Size consistency of a 2-RDM bound: some out-of-plane π and unpaired electrons of Ti(CO)(NH₂)⁻ with its Ti–N bond stretched to 2.20 Å, far from one C–H σ bond and one lone pair of the anion [CH-]1NCO1 with its C1–N bond stretched to 1.80 Å

A. Ti(CO)(NH₂)⁻, bent to 120°, with its Ti–N bond stretched from 1.97 to 2.20 Å. Bond lengths in Å: C–O 1.15. We keep 4 electrons in 4 localized ROHF/def2-SVP orbitals of the triplet, and freeze the other 42. Filled in the mean field: 1 = π(C–O). Half filled: 2 = d(Ti), 3 = d′(Ti). Empty: 4 = π*(C–O).

B. The anion C₂H₄NO⁻ (SMILES [CH-]1NCO1, with its heavy atoms numbered from the left), with its C1–N bond stretched from 1.56 to 1.80 Å. Bond lengths in Å: C1–H5 1.14. We keep 4 electrons in 3 delocalized RHF/6-31G orbitals, named by their main parts, and freeze the other 28. Filled in the mean field: 5 = σ(C1–H5) + sp(C1), 6 = σ(C1–H5) − sp(C1). Empty: 7 = σ*(C1–H5).

H = Σ h_pq E_pq + ½ Σ (pq|rs)(E_pq E_rs − δ_qr E_ps), where E_pq = a_p†a_q + b_p†b_q, and a and b annihilate up and down electrons. Our bounds are for this finite model, defined by these rounded integrals, with h_pq = h_qp, (pq|rs) = (qp|rs) = (rs|pq) and all others zero. All energies are in millihartree.
h11 = −1563, h22 = −1138, h33 = −1119, h44 = −1085, h55 = −1993, h66 = −1573, h77 = −1120, h12 = −7, h14 = 39, h24 = 52, h56 = 15, h57 = −201, h67 = −31
(11|11) = 637, (11|22) = 214, (11|33) = 219, (11|44) = 501, (22|22) = 586, (22|33) = 512, (22|44) = 300, (33|33) = 521, (33|44) = 294, (44|44) = 537, (55|55) = 641, (55|66) = 468, (55|77) = 602, (66|66) = 573, (66|77) = 462, (77|77) = 618
(12|12) = 12, (13|13) = 1, (14|14) = 128, (23|23) = 20, (24|24) = 54, (34|34) = 4, (56|56) = 76, (57|57) = 131, (67|67) = 61
(11|12) = 45, (11|14) = −103, (11|24) = −80, (22|12) = −21, (22|14) = 31, (22|24) = 99, (33|12) = −17, (33|14) = 30, (33|24) = 76, (44|12) = 3, (44|14) = 28, (44|24) = −62, (55|56) = 46, (55|57) = 45, (55|67) = −33, (66|56) = −61, (66|57) = 62, (66|67) = 54, (77|56) = 58, (77|57) = 20, (77|67) = −27
(12|14) = −36, (12|24) = −7, (13|23) = −1, (14|24) = 3, (23|34) = 4, (56|57) = −44, (56|67) = −33, (57|67) = 54

A and B are so far apart that they don't interact, but we treat them as one system, so N = 8. Does the error of a lower bound add over the two, and how cheaply can we bound the energy E of the lowest triplet to within 0.1, using no density matrix that covers a whole molecule? The variational 2-RDM (two-electron reduced density matrix) lower bound, or bootstrap, is a semidefinite program. Its unknowns are the one- and two-body moments (expectation values), and it minimizes ⟨H⟩ under conditions that the true state meets. The moments that it finds, the minimizer, need not be those of any state. They can be taken real, and averaged over spin rotations, the changes of orbitals' signs that leave H unchanged and a common phase of A's orbitals. For an open shell, averaging over rotations makes the program smaller but the bound weaker. We start with the sum rules ⟨N⟩ = 8, ⟨E_pq N⟩ = 8⟨E_pq⟩ and ⟨S²⟩ = 2, and with ⟨O†O⟩ ≥ 0 for every O that removes two electrons (the P condition), adds two (Q) or moves one (G). At each step we try further conditions, going on to larger ones, up to a limit, if none gains much. We shortlist them by their results, and from that list keep the cheapest that meets the target, or else the cheapest that gains at least nine tenths as much as the best.

For orbital 1, say, α1 = a1†a1, β1 = b1†b1, n1 = E11, q1 = n1 − 1, S1 is its spin, and s1 and d1 project on single and double occupation. A configuration lists the number of electrons in each orbital. The upper bound comes from a trial state, here the lowest triplet eigenvector, at −7633.543. Its main configurations, with their weights rounded down, are 2110220 96.9%, 0112220 1.4%, 2110022 0.52%, 2110112 0.31%, 2110202 0.21%, 1111220 0.19%. Numbers are computed in floating point unless they are called proved. Proved bounds are rounded outwards. Unproved energies and gains can be off by 1 in their last digit, as we round them so that they add up. Working uses the printed numbers, an expectation value given without working uses the unrounded moments, and a 0 may be a small number rounded.

The best way to share the electrons is A with 4 electrons and spin 1, at −3418.643, and B with 4 electrons and spin 0, at −4214.900. On each alone, P, Q and G leave gaps of 1.086 and 0.000, which add up to 1.086. H has no terms that link A and B, so equally good minimizers can differ in the moments that do, and a difference or violation there may cost no energy.

Step 1. P, Q and G give −7634.907, which leaves a gap of 1.364. We show a few of the moments, rounded, in units of 10⁻⁴. We mostly pick ones that differ a lot from the trial state's, or that a test below depends on.
moment | meaning | trial state | minimizer
d4 | π*(C–O) of A doubly occupied | 152 | 187
q3 | excess electrons in d′(Ti) of A | 0 | −53
s2 | d(Ti) of A singly occupied | 9976 | 9853
q3n4 | excess electrons in d′(Ti) of A times electrons in π*(C–O) of A | 0 | 125
S2·S4 | spin correlation of d(Ti) of A and π*(C–O) of A | −9 | −140
E42 | an electron from d(Ti) of A to π*(C–O) of A | 78 | −83
E41² | a pair from π(C–O) of A to π*(C–O) of A | −2439 | −2505
Against the trial state, the minimizer changes the terms of H that move no electrons by +6.25. Among the others, it saves most on moving an electron from d(Ti) of A to π*(C–O) of A (−4.51).

From the trial state to the minimizer, A's mean number of electrons goes 4.0000 → 4.0006, its variance 0.0000 → 0.0005 and its squared spin 2.0000 → 1.9769. A's energy changes by −1.373, and B's by +0.009.

At each step we separately build a bound on each molecule's own energy, and may reserve a numbered test for one of them, even if other kinds of test promise more. To find the other numbered tests, we scan thousands of simple inequalities at the minimizer, and pick a few that it breaks, favouring short ones with a large estimated gain.

(1) An orbital that is empty or doubly occupied acts as a spin ½ (Anderson's pseudospin), which adding a pair flips. W = ¼[(n3 − 1)(n4 − 1) + (E34² + E43²)] is a product of the pseudospins of d′(Ti) of A and π*(C–O) of A. It is ¼ or −¾ if neither is singly occupied, and otherwise 0. So W ≤ ¼(1 − s3).
⟨¼(1 − s3) − W⟩ = ⟨¼ + ¼ q3 − ¼ s3 − ¼ q3n4 − ½ E43²⟩ = 2500 + ¼(−53) − ¼(9946) − ¼(125) − ½(7) = −34.5, which is impossible. The trial state gives 0.

(2) X = β2 + β4 − α4 takes integer values, so X(X − 1) ≥ 0.
⟨½X(X − 1)⟩ = ⟨α4 − β2α4 + β2β4 − α4β4⟩ = 198 − 98 + 5 − 187 = −82, which is impossible. The trial state gives 13.8. Mixing in 82/95.8 ≈ 86% of the trial state would repair it, so alone it can close at most that much of the gap.

Erdahl's T1 condition is ⟨O†O + OO†⟩ ≥ 0 for any sum O of products of three annihilators. The three-body terms cancel. T2 is like T1, but for products of a creator followed by two annihilators. Braces limit O to some orbitals. Three sets in braces give the orbitals for each of O's three factors. Doublet or quartet limits O to that spin. We can ask that a few orbitals have a positive reduced density matrix, with only the electron numbers and spins that the other orbitals can complete. Its higher moments are new unknowns, shared with any other condition on those orbitals.
A condition's cost is its number of Lagrange multipliers: one for an equation or inequality, and r(r + 1)/2 for each spin block with r rows, which makes 3724 for P, Q and G. Its least eigenvalue is that of its matrix at the current minimizer, in the moments' units, with a row for each distinct product of operators. Its gain is the rise in the bound when we add it and solve again. A density matrix has a row for each allowed state. Higher moments are chosen to make the least eigenvalue as large as possible, even where kept conditions share them.
We usually include T1 or T2 on one whole molecule, drawn at random. To search for good orbitals for another condition, we estimate the gains of many choices, solve with up to three of the most promising, and list the best. Other candidates may just take the orbitals of a numbered test. In all we solve with 16 conditions, and list 9.
condition | cost | least eigenvalue | gain
(2) alone | 1 | – | 0.330
density matrix of {3,4} | 15 | −19 | 0.110
T1 on {5,6,7} | 37 | −1.3 | 0.034
(1) for every choice of orbitals | 42 | – | 0.079
doublet T1 on {4}{1,2}{2,3,4} | 45 | −70 | 0.852
density matrix of {1,2,4} | 104 | −6.5 | 1.145
T1 on {1,4}{2,4}{1,2,3} | 130 | −81 | 1.131
quartet T2 on {1,2,3,4} | 300 | −85 | 0.744
T2 on {1,2,4} | 423 | −87 | 1.066
We keep the density matrix of {1,2,4}, and the gap falls to 0.219.

Step 2. The unit is now 10⁻⁵.
moment | meaning | trial state | minimizer
d4 | π*(C–O) of A doubly occupied | 1516 | 1550
q3n4 | excess electrons in d′(Ti) of A times electrons in π*(C–O) of A | 0 | −395
S1·S3 | spin correlation of π(C–O) of A and d′(Ti) of A | 43 | 801
S3·S4 | spin correlation of d′(Ti) of A and π*(C–O) of A | 32 | 596
E41² | a pair from π(C–O) of A to π*(C–O) of A | −24386 | −24650

A's mean number of electrons goes 4.0000 → 4.0003, its variance 0.0000 → 0.0003 and its squared spin 2.0000 → 2.0264. A's energy changes by −0.229, and B's by +0.010.

(3) The spin of d′(Ti) of A can couple to π*(C–O) of A only while that holds one electron, and S3·S4 is −¾ in a singlet and ¼ in a triplet. So S3·S4 ≤ ¼ s4.
⟨¼ s4 − S3·S4⟩ = ¼(401) − 596 ≈ −496, which is impossible. The trial state gives 69.

(4) X = α3 + β3 + α4 − 1 takes integer values, so X(X − 1) ≥ 0.
⟨½X(X − 1)⟩ = ⟨1 − α3 − β3 − α4 + α3β3 + α3α4 + β3α4⟩ = 100000 − 50012 − 50012 − 1751 + 29 + 975 + 578 = −193, which is impossible. The trial state gives 0.

(5) Let F be the part of H on molecule A.
Diagonalizing it for each number of electrons and spin that can occur there, and rounding down to eighths, shows that F is at least: (0, 0) 0, (1, ½) −1566.5, (2, 0) −2562, (2, 1) −2510.375, (3, ½) −3249.5, (3, 3/2) −2984.625, (4, 0) −3382.625, (4, 1) −3418.75, (4, 2) −3084, (5, ½) −3157.125, (5, 3/2) −3077.25, (6, 0) −2518, (6, 1) −2437, (7, ½) −1362.5, (8, 0) 193.
With X = n1 + n2 + n3 + n4 − 4 and T = S1 + S2 + S3 + S4, it follows that F ≥ L = −3588.5 − 17 X + 212 X² + 84 T². This is a subsystem constraint.
As plain numbers, the minimizer has ⟨F⟩ = −3418.873, ⟨X⟩ = 0.00035, ⟨X²⟩ = 0.00035 and ⟨T²⟩ = 2.02636, so ⟨F − L⟩ = −3418.873 + 3588.5 + 17(0.00035) − 212(0.00035) − 84(2.02636) ≈ −0.655, which is impossible. The trial state gives 1.86. So alone it can close at most 0.655/2.515 ≈ 26% of the gap.

We solve with 15 conditions, and list 10.
condition | cost | least eigenvalue | gain
(3) alone | 1 | – | 0.014
(5) alone | 1 | – | 0.004
density matrix of {3,4} | 15 | −248 | 0.075
doublet T1 on {3}{4}{1,2,3} | 15 | −874 | 0.109
T1 on {3}{4}{1,2,3} | 18 | −874 | 0.109
T2 on {1,4}†{3}{3,4} | 24 | −651 | 0.070
density matrix of {1,3,4} | 104 | −96 | 0.154
T1 on {1,4}{2,4}{1,2,3} | 130 | −893 | 0.059
T1 on {1,2,3,4} | 220 | −893 | 0.134
T2 on {1,3,4} | 423 | −1026 | 0.097
We keep the density matrix of {1,3,4}, and the gap falls to 0.065.

In place of our additions, the density matrices of {1,2,3,4} and {5,6,7} would treat each molecule exactly, cost 982 and leave 0.000. Since H conserves A's number of electrons, we could also fix it with further sum rules, and take the least of the bounds for all possible numbers. For those nearest the trial state's, P, Q and G alone then give −6633.028 for 3, −7634.665 for 4 and −7246.458 for 5.

T2′ extends T2 by letting each of its two squares add its own single annihilators, on any of the same orbitals, to O.
Our two additions cost 208, and meet the target. Leaving out each addition in turn would lose 1.076 and 0.154. For comparison, P, Q and G would leave 0.088 with all of T1 at a cost of 6958, or 0.000 with all of T2′ at a cost of 74781.

For the member of the multiplet with Sz = S, which S₊ annihilates, instead of the average over rotations, P, Q and G alone would cost 10675 and leave an energy gap of 0.013.

For the conditions that we kept, the Lagrange multipliers write H as a constant plus terms with nonnegative expectation values (a sum-of-squares certificate, too long to print). Rounding them and the trial state, checking in exact arithmetic and rounding the result outwards proves −7633.608 ≤ E ≤ −7633.542.
Evaluating the certificate in the trial state shows where the remaining gap is, rounded so as to add up: 0.018 in P, 0.001 in Q, 0.031 in G, 0.002 in the density matrix of {1,2,4} and 0.013 in the density matrix of {1,3,4}.